Sums of squares for the gap of a qutrit chain with a matrix-product ground state

On an infinite chain with the states |0⟩, |1⟩, |2⟩, Ω has amplitudes ⋯A(s₁)A(s₂)⋯, where
A(0) = [[1,1], [0,0]]
A(1) = [[1,0], [1,−1]]
A(2) = [[1,1], [1,1]]
In H = Σhᵢ, each h projects 2 adjacent sites on the kernel of their density matrix in Ω. Bound the bulk gap Δ.

All bounds are rounded outwards (lower ones down, upper ones up). The percentage width comes from the printed bounds, as does the percentage after “at least”, which is rounded down.

The entries of A(s₁)A(s₂) give the 2-site states that occur in Ω:
(1,1): |00⟩ + 2|01⟩ + 2|02⟩ + |10⟩ + |11⟩ + |12⟩ + |20⟩ + 2|21⟩ + 2|22⟩
(1,2): |00⟩ − |01⟩ + 2|02⟩ + |10⟩ + |12⟩ + |20⟩ − |21⟩ + 2|22⟩
(2,1): |10⟩ + |20⟩ + 2|21⟩ + 2|22⟩
(2,2): |10⟩ + |11⟩ + |20⟩ − |21⟩ + 2|22⟩
They span 4 of 9 dimensions. Products of length 2 span all 2×2 matrices and 3 sites have exactly 4 zero-energy states. So on any longer stretch those differ only by their end indices, and Ω is the infinite chain's only one. The range of h is the orthogonal complement, spanned by these orthogonal vectors (squared norms in brackets):
φ₁ = |00⟩ − |12⟩ (2)
φ₂ = |10⟩ − |20⟩ (2)
φ₃ = |00⟩ − |02⟩ + |12⟩ (3)
φ₄ = |10⟩ + |20⟩ − |22⟩ (3)
φ₅ = |00⟩ − 12|01⟩ + 2|02⟩ − 2|10⟩ + 18|11⟩ + |12⟩ − 2|20⟩ + 6|21⟩ − 4|22⟩ (534)

The transfer map E(X) = ΣA(s)XA(s)ᵀ is [[3,2,2,2], [2,0,1,1], [2,1,0,1], [2,0,0,2]] on X₁₁,X₁₂,X₂₁,X₂₂. From (x + 1)²(x − 1)(x − 6) = 0 its top eigenvalue is λ = 6, with left eigenvector L = [[10,4], [4,7]] and right R = [[2,1], [1,1]]. The next in modulus is 1, so the correlation length is 0.558.

Upper bound. Superpose, with phases zˣ = e^(ikx), the states in which site x has B in place of A, where B(0) = e₂₁ + 2e₂₂, B(1) = e₁₂ + 4e₂₂, B(2) = 0 in matrix units eᵢⱼ. A term of H feels only the copies with B under it, and each φ contributes:
φ | N = ⟨φ|BA + zAB⟩ | tr(N†LNR)/‖φ‖²
φ₁ | (−1+z)e₁₁ + (−1+2z)e₁₂ − 3e₂₁ − 3e₂₂ | 585/2 − 154 cos k
φ₂ | −ze₁₁ − 2ze₁₂ − 2ze₂₁ − 4ze₂₂ | 270
φ₃ | (1+z)e₁₁ + (1+2z)e₁₂ + 2e₂₁ + 2e₂₂ | 370/3 + 84 cos k
φ₄ | ze₁₁ + 2ze₁₂ | 100/3
φ₅ | (19−z)e₁₁ + (−17−14z)e₁₂ + 47e₂₁ + (−37−24z)e₂₂ | 36289/534 − (1050/89) cos k
The sum 70054/89 − (7280/89) cos k, over λ²tr(LR) = 1260, is the energy per site: 0.5598 at k = 0. Less their component 9/35 along Ω, copies 0,1,2,3 sites apart overlap by 1.00, −103/3675, 271/4900, −0.000779, and the Fourier sum of all overlaps is the squared norm per site, 1.057. So Δ ≤ 0.530. The single mode Σₓe^(ikx)(Oₓ − ⟨O⟩)Ω with O = |2⟩⟨0| and k = π gives 0.709. Optimizing B on 1, 2, 3, 4, 5 sites (8, 24, 72, 216, 648 parameters, 2 s) gives Δ ≤ 0.521, 0.5113, 0.51088, 0.51084, 0.51083 at k = π.

A short certificate, checked exactly, is M = 0.64{h₁,h₂} + 0.36{h₂,h₃} + {h₁,h₃} + 0.25h₁ + 0.4h₂ + 0.14h₃ ≥ 0, with h² = h. The anticommutators have total weight 1 at each distance up to 2, as in H², and farther terms commute and have products ≥ 0. So the translates of M add up to at most H² − 0.21H, and Δ ≥ 0.21.

Lower bounds. Let εₘ be the least nonzero level of m consecutive terms with open ends. Terms more than 1 apart commute, so their products are ≥ 0, and ‖h‖ ≤ 1. Squaring the block and adding its translates, as Knabe did, then gives Δ ≥ (mεₘ − 1)/(m − 1). Gosset and Mozgunov's weights j(m + 1 − j) on the terms give (25/21)(ε₄ − 1/5) at m = 4. More flexibly, a semidefinite program makes Σᵢⱼhᵢhⱼ/(m − |i − j|) − γΣhᵢ/m + Y⊗1 − 1⊗Y ≥ 0 on the block, where Y acts on the excited states of m − 1 terms, within each class of strings that they connect. Over all translates Y cancels and only distant products are missing, so H² ≥ γH and Δ ≥ γ.
m | largest matrix | εₘ ≥ | Knabe | Gosset–Mozgunov | unknowns in Y | γ | seconds
2 | 27 | 0.3729 | none | none | 15 | 0.366 | 0.02
3 | 81 | 0.3689 | 0.0533 | 0.0956 | 276 | 0.495 | 0.2
4 | 243 | 0.3679 | 0.1572 | 0.199 | 3003 | 0.50998 | 10

What mattered at m = 3. Each version of that inequality is limited by a worst block state (uncertified), whose products at distance 0, 1, … add up to about the best γ, in units of its energy. With Y = 0 it has 2, 50, 48% of its energy on successive terms, whereas Y forces equal shares.
version | products by distance | γ
Y = 0 | 1.0000, −0.9466, 0.0005 | 0.0538
no products beyond distance 1 | 1.000, −0.608 | 0.391
full | 1.000, −0.533, 0.029 | 0.495

So 0.50998 ≤ Δ ≤ 0.51083, a width of 0.17% of the upper bound. The level ε₄ ≤ 0.3680, with 1, 2, 49, 48% of its energy on successive terms, lies at least 27% below Δ: the ends put it inside the bulk gap. A ring of 9 sites has gap 0.514 (uncertified), but these bounds are for the infinite chain.